Band bottom of a centred rectangular array of dots and antidots with plane group c2mm

A particle in the infinite continuum has H = −∇²/(4π²) + V. The cell is spanned by perpendicular vectors of lengths 1 and 0.8, with the extra translation (1/2, 1/2). With centres in fractional coordinates, V = −6 in discs of radius 0.08 centred at (1/4, 1/4) and (1/4, 3/4); V = 6 in a disc of radius 0.16 centred at (0, 0); and V = 0 elsewhere. Bound its least energy E₀.

Bounds are rounded outwards (lower ones down, upper ones up), and each term in a sum's upper bound is rounded up. Percentage widths come from the printed numbers.

The discs fill f = 4×π×0.08²/0.8 ≈ 0.1005 and 2×π×0.16²/0.8 ≈ 0.20106 of the cell. So ⟨V⟩ ≈ 0.603, its variance is σ² ≈ 10.49, and −6 ≤ E₀ ≤ 0.61. Wave vectors are listed in the reciprocal basis, so exp(2πi G·r) is periodic for integers G = (h, j) with h + j even, and |G|² = h² + 1.5625j². The ground state is periodic, and every wave but the constant has kinetic energy t = |G|² ≥ 2.5625. Temple's bound fails, since 2.5625 − 6 doesn't exceed ⟨V⟩. Capping all those t at 2.5625 lowers H to 2.5625 + V minus 2.5625 times the projector on the constant. So E is a lower bound if 2.5625 + V − E is positive, with harmonic mean at least 2.5625. At E = −3.82 that mean is 1/(0.1005/0.3825 + 0.20106/12.3825 + 0.69844/6.3825) ≈ 2.575.

The Fourier coefficients are V(G) = Σ V f F S, where F = 2J₁(x)/x at x = 2π|G| × radius, and S is the mean of exp(−2πi G·r) over the centres. Let w sum |V(G)|² over a set of equivalent G, so that by Parseval the w total σ². Off the constant, H ≥ t − 6, so by the Schur complement any E below −3.4375 with Σ w/(t − 6 − E) ≤ ⟨V⟩ − E is a lower bound. Try E = −4.37, with F and w calculated from unrounded values:

G | count | t | x | F | S | w | w/(t − 1.63) ≤
(1, 1) | 4 | 2.5625 | 0.80, 1.61 | 0.921, 0.709 | 0, 1 | 2.929 | 3.142
(2, 0) | 2 | 4 | 1.01, 2.01 | 0.879, 0.573 | −1, 1 | 2.983 | 1.259
(0, 2) | 2 | 6.25 | 1.26, 2.51 | 0.815, 0.393 | −1, 1 | 1.865 | 0.404
(2, 2) | 4 | 10.25 | 1.61, 3.22 | 0.709, 0.158 | 1, 1 | 0.226 | 0.027
(3, 1) | 4 | 10.5625 | 1.63, 3.27 | 0.702, 0.143 | 0, 1 | 0.120 | 0.014
(1, 3) | 4 | 15.0625 | 1.95, 3.90 | 0.594, −0.014 | 0, 1 | 0.00119 | 0.001
(4, 0) | 2 | 16 | 2.01, 4.02 | 0.573, −0.037 | 1, 1 | 0.304 | 0.022
(4, 2) | 4 | 22.25 | 2.37, 4.74 | 0.444, −0.121 | −1, 1 | 0.0590 | 0.003

The remaining 2.00, or 19% of σ², has t ≥ 23.0625 and adds at most 0.094. The total, 4.966, is under ⟨V⟩ − E ≥ 4.973, so E₀ ≥ −4.37, which is worse than −3.82.

Now keep all waves below t = Λ, and write [g] for a function's matrix in them. Schur's bound subtracts ([V²] − [V]²)/(Λ − 6 − E) from [V]. Capping the kinetic energy at Λ replaces [V] by [1/(Λ + V − E)]⁻¹ − Λ + E, since a positive g is at least [1/g]⁻¹. Either way, E is a lower bound if t plus that matrix has no eigenvalue below E.

waves | Λ | Ritz (upper) | Schur | capped | width/(⟨V⟩ − E₀) | time
1 | 2.56 | 0.61 | −5.24 | −3.82 | 302% | 3 ms
9 | 10.25 | −0.52 | −1.65 | −1.25 | 50% | 4 ms
23 | 22.25 | −0.77 | −1.01 | −0.96 | 13% | 5 ms
67 | 56.25 | −0.858 | −0.891 | −0.889 | 2.1% | 10 ms
199 | 160 | −0.8650 | −0.8712 | −0.8711 | 0.42% | 52 ms
593 | 478 | −0.8663 | −0.8677 | −0.8677 | 0.095% | 0.6 s

So −0.8677 ≤ E₀ ≤ −0.8663. The table's percentages take ⟨V⟩ − E₀ as 1.4693. From 67 waves on, the width falls about as Λ^−1.4. The Ritz state has kinetic energy 1.2, and 37% and 2.3% of its weight in the two sets of discs, which fill 10% and 20%.

Second-order perturbation theory has Σw/t ≈ 1.143 + 0.746 + 0.298 + 0.022 + 0.011 + 8×10⁻⁵ + 0.019 + 0.003, plus at most 0.087. Its energy, in [−1.73, −1.63], is provably too low.

At other strengths:

V scaled by | ⟨V⟩ | capped, one wave | E₀ from 199 waves
−1 | −0.60 | −4.16 | [−3.271, −3.267]
0.25 | 0.15 | −0.14 | [0.030, 0.032]
1 | 0.60 | −3.82 | [−0.8711, −0.8650]
4 | 2.41 | −21.72 | [−13.16, −13.04]